Weighted clusters for the SU(4) Heisenberg model on a bond-depleted pyrochlore lattice, J = (1, 0.3, 0.8, 1)

SU(4) spins, each with four colours, sit on an infinite pyrochlore lattice with 1/3 of its bonds removed. Its 3D cell has eight sites (A1 to A4, B1 to B4), and A4(0,0,1) is A4 shifted by (0,0,1) cells. Each cell's 16 bonds form four symmetry classes:
class 1, J₁ = 1: A1–B1, A2–B4, A3–B2, A4–B3 (making dimers)
class 2, J₂ = 0.3: A1–A2, A1–A3, A2–A4, A3–A4(0,0,1) (making chains)
class 3, J₃ = 0.8: A1–B2, A2–B1, A3–B3(0,0,1), A4–B4 (making dimers)
class 4, J₄ = 1: A1–B1(1,0,0), A2–B4(0,−1,0), A3–B2(0,1,0), A4–B3(−1,0,0) (making dimers)
H = Σ J Pᵢⱼ counts each bond once. Pᵢⱼ swaps two sites' colours. Bound the ground-state energy per site, e.

Bounds are rounded outwards (lower ones down, upper ones up). Unless stated otherwise, gaps and percentages come from the printed numbers.

Let p₁, p₂, p₃, p₄ be the means of ⟨P⟩ over each class. Then e = 0.5 p₁ + 0.15 p₂ + 0.4 p₃ + 0.5 p₄. The contents of Young diagrams with at most four rows show p₁ ≥ −1 on a bond, p₃ ≥ −1 on a bond, p₄ ≥ −1 on a bond and p₁ + p₂ + p₃ + p₄ ≥ −3 on a four-arm star (A1, A2, B1, B2, B1(1,0,0)). Multiplying by 0.35, 0.25, 0.35 and 0.15 and summing gives e ≥ −1.4000.

Any state bounds e from above. These repeat a unit along the given cell vectors, perhaps with commuting or disjoint gates on top, so that interval arithmetic can evaluate them on the infinite lattice.
optimized unit | repeated by | e ≤
eight unentangled spins | (1,0,0) (0,1,0) (0,0,1) | 10⁻⁶
two 8-site clusters | (1,1,0) (1,0,−1) (1,−1,0) | −0.6098
two 8-site clusters joined by five 2-site gates | (1,1,0) (1,0,−1) (1,−1,0) | −0.6936

For Anderson's cluster bound, spread one cell's total couplings, 4 for p₁, 1.2 for p₂, 3.2 for p₃ and 4 for p₄, over the matching terms in a cluster, to make an operator W. Averaged over its symmetry copies, ⟨W⟩ = 8e in the ground state, so e ≥ λ/8 for its lowest eigenvalue λ. The weights can be tuned, and other terms added with weights that cancel over equivalent places, since neither changes that average. These are four of 28 clusters tried with tuned weights, each the best trade-off of bound and simplicity in its size range, except III, picked as a weaker contrast:
I, a class-3 bond with four of its five neighbours: A1, B2, A3, B1(1,0,0), A3(0,−1,0), B1
II, a class-1 bond with its five neighbours and one further site: A1, B1, A2, A3, B2, A1(−1,0,0), B1(1,0,0), A3(0,−1,0)
III, a class-3 bond with its five neighbours and one further site: A1, B2, A3, B1, A2, B1(1,0,0), A3(0,−1,0), B3(0,−1,1)
IV, A1 with its five neighbours and four further sites: A1, A2, B1, A3, B2, B1(1,0,0), A4, B4, A2(1,0,0), A1(1,0,0)

The table has certified lower bounds on e, with the number of free weights in brackets. The gap is from a row's best bound to the best trial state's energy, relative to 1.0811, that state's depth below the infinite-temperature energy 0.3875.
cluster | sites | bonds by class | equal weights | tuned weights | added pair terms | added three-site terms | gap | seconds
I | 6 | 2+1+1+2 | −1.1649 | −1.1402 (2) | none free | none free | 41% | 0.3
II | 8 | 2+2+2+3 | −1.1572 | −1.0420 (5) | −1.0150 (7) | −1.0133 (11) | 30% | 1
III | 8 | 2+2+3+2 | −1.3086 | −1.1178 (5) | −1.1159 (6) | −1.1150 (8) | 39% | 0.7
IV | 10 | 4+4+4+1 | −1.2413 | −1.0284 (9) | −1.0239 (14) | not run | 31% | 5
On II, tuned weights close 25% of the gap from −1.1572, added pair terms 5.8% and added three-site terms 0.37%.

Number the sites of IV from 1 to 10. Each row's terms share its weight evenly.
for | terms | equal weight | mean in a ground state of that W | tuned weight
p₁ | 1–3 | 1 | −0.315 | 1.69
p₁ | 2–8 | 1 | −0.979 | 0.12
p₁ | 4–5 | 1 | −0.986 | 0.08
p₁ | 6–10 | 1 | −0.873 | 2.11
p₂ | 1–2 | 0.3 | 0.126 | 0.8
p₂ | 1–4 | 0.3 | −0.083 | 0.83
p₂ | 2–7 | 0.3 | −0.967 | 0
p₂ | 9–10 | 0.3 | −0.998 | −0.43
p₃ | 1–5 | 0.8 | −0.275 | 1.4
p₃ | 2–3 | 0.8 | −0.925 | 0.18
p₃ | 6–9 | 0.8 | −0.838 | 1.62
p₃ | 7–8 | 0.8 | −0.999 | 0
p₄ | 1–6 | 4 | −0.943 | 4
Equal weights let p₁ be −0.986 on 4–5 but −0.315 on the equivalent 1–3. Tuning gives these two terms the weights 0.080 and 1.7, and both means become −0.762 in a mixture of the tuned W's lowest states. For the Young diagrams [4,2,2,2], [4,3,2,1], [5,2,2,1], [3,3,2,2], [3,3,3,1], W's lowest levels are −8.2277, −8.2277, −8.2277, −8.2257, −8.2257, and no other sector goes below the least of them. With these rounded weights, interval Cholesky factorization proves W ≥ −8.2278, so e ≥ −1.0285. The table's −1.0284 comes from a separate certificate, with the weights tuned to seven decimals.

That optimum still tells apart operators that the lattice makes equivalent. Added terms equalize the sets (a), (b) and (c) in turn, each the best of up to four tried, using three of the five further free weights.
set | added terms | mean just before its turn | weight
(a) | P on 3–5 | −0.526 | −0.12
(a) | P on 3–8 | −0.045 | 0.12
(b) | P on 1–8 | 0.345 | 0.041
(b) | P on 3–4 | 0.181 | −0.041
(c) | P on 4–10 | 0.378 | 0.025
(c) | P on 7–9 | 0.066 | −0.025
The 13 earlier weights are now 1.867, 0.04, 0.04, 2.053, 0.746, 0.812, 0.004, −0.362, 1.525, 0.071, 1.582, 0.022, 4. With this rounding, W ≥ −8.1923, so e ≥ −1.0241, a gain of 0.0044. With unrounded weights, the three steps bring 80%, 9% and 11% of the gain. The table's −1.0239 comes from a separate certificate, with all 14 free weights tuned to seven decimals.

The best lower bound is the table's entry for II with added three-site terms, whose certificate isn't printed. So −1.0133 ≤ e ≤ −0.6936, which is 0.6936 to 1.0133 below the unentangled state's 0.
uncertified mean | optimum of cluster II | best trial state | difference × coefficient in e
p₁ | −0.7888 | −0.7727 | 0.0081
p₂ | −0.2203 | 0.0955 | 0.0474
p₃ | −0.5908 | −0.0362 | 0.2218
p₄ | −0.6989 | −0.6143 | 0.0423
The last column adds up to 0.3196, which differs from cluster II's gap of 0.3197 owing to rounding.

Retuning cluster II, without added terms, at other values of J₃ gives these bounds, beside its uncertified means:
J₃ | e ≥ | p₁ | p₂ | p₃ | p₄
0.2 | −0.9593 | −0.98 | 0.02 | 0.11 | −0.96
0.4 | −0.9574 | −0.97 | 0.001 | −0.09 | −0.91
0.6 | −0.9828 | −0.88 | −0.06 | −0.46 | −0.80
1 | −1.1149 | −0.77 | −0.18 | −0.77 | −0.64
1.2 | −1.1940 | −0.73 | −0.21 | −0.82 | −0.61
1.6 | −1.3643 | −0.67 | −0.25 | −0.88 | −0.57
Used as a trial state at another J₃, the original ground state has energy e + (0.5 p₃)(J₃ − 0.8), which can't be below that row's bound. Since e ≤ −0.6936, J₃ = 0.2 gives p₃ ≤ (−0.9593 + 0.6936)/(−0.3) ≤ 0.886.